Cutting an octagonal antiprism into fragments: lower bounds in the Hubbard model

The 16 sites have one orbital each, and the 32 bonds are 1–2–…–16, 1–3, 1–15, 1–16, 2–4, 2–16, 3–5, 4–6, 5–7, 6–8, 7–9, 8–10, 9–11, 10–12, 11–13, 12–14, 13–15 and 14–16. The Hamiltonian is H = −t Σ hᵢⱼ + U Σ nᵢ↑nᵢ↓, where hᵢⱼ = Σσ (c†ᵢσ cⱼσ + h.c.) hops along a bond. Here t = 1 and U = 12, so energies are in units of t.

We bound E₀, the lowest energy of this finite lattice model with 15 electrons, using interacting pieces of at most five sites.

Bounds are rounded outwards (lower ones down, upper ones up, after a tiny safety margin that can shift even round values), unless marked “about”. Gaps and percentages come from the printed numbers.

From above, the best determinant found, with Sᶻ = 3/2, gives −5.782 and a matrix-product state of bond dimension 200 gives E₀ ≤ −7.749, with a hopping energy of −11.8. For a lower bound, put xᵢ = nᵢ − 1 and qᵢ = xᵢ²/2. Since Σxᵢ = −1, the on-site terms equal 12Σqᵢ − 6, and any multiple μ(Σxᵢ + 1) can be subtracted. If H is cut into pieces, E₀ is at least the sum of their lowest eigenvalues, each taken over all electron numbers N and spins S (Anderson's bound).

Start with the bonds. Each term is shared equally among those of the 32 pieces that contain it. Here μ = −6. Like pieces share a row.

piece | how many | N, S | energy ≥
−h₁₂ + 3(q₁ + q₂) + (3/2)(x₁ + x₂) | 32 | 1, 1/2 or 2, 0 | −1.0001

So E₀ ≥ −32×1.0001 = −32.0032.

The next table tunes the shares, then adds a free-electron piece that spans the whole graph (its minimum is −Σ|one-electron levels|), and then lets overlapping pieces trade terms Sᵢ·Sⱼ, xᵢxⱼ and longer hops that cancel in the sum. Each entry has its own tuned μ.

pieces | how many | sites in each | equal | tuned | free piece | trades | gap/hopping energy | seconds
bonds | 32 | 2 | −32.01 | −32.01 | −21.94 | −21.94 | 120% | 0.2
stars (a site and its neighbours) | 16 | 5 | −11.31 | −10.50 | −10.50 | −10.25 | 21% | 0.8
connected triples | 64 | 3 | −21.73 | −15.47 | −15.47 | −15.36 | 65% | 0.6
triangles | 16 | 3 | −18.19 | −17.32 | −17.18 | −17.18 | 80% | 0.2
connected sets of four | 128 | 4 | −19.58 | −12.55 | −12.55 | −12.12 | 37% | 2.7
fused triangles (joined in pairs where they share a bond) | 16 | 4 | −13.72 | −13.50 | −13.50 | −13.39 | 48% | 0.3

For the stars, the three steps remove 23%, 0% and 7% of the equal shares' gap. Without the free piece, the tuned bonds do worse than simply dropping U, which gives about −25.40.

Here is a whole certificate on the stars, with the shares from the column “trades” rounded. Here μ = −2.87, which leaves a constant of −3.13. One piece is left with no terms. Copies are images under the symmetries of H. A piece's slack is its mean in the symmetry-averaged trial state less its bound.

piece | copies | N, S | energy ≥ | slack
−0.18(h₁₂ + h₄₅) − 0.35(h₁₃ + h₃₅) − 0.32(h₂₃ + h₃₄) − 0.3h₂₄ + 1.38(q₁ + q₅) + 2.07(q₂ + q₄) + 5.1q₃ + 0.4(x₁ + x₅) + 0.46(x₂ + x₄) + 1.15x₃ − 0.11(x₁x₂ + x₄x₅) + 0.18(x₁x₃ + x₃x₅) + 0.11(x₂x₃ + x₃x₄) − 0.36x₂x₄ + 0.05(S₁·S₃ + S₃·S₅) − 0.1S₂·S₄ | 16 | 4, 0 | −0.449 | 0.160

So E₀ ≥ −3.13 − 16×0.449 = −10.314. The best entry in the table of all the cuts gives −10.25 ≤ E₀ ≤ −7.749.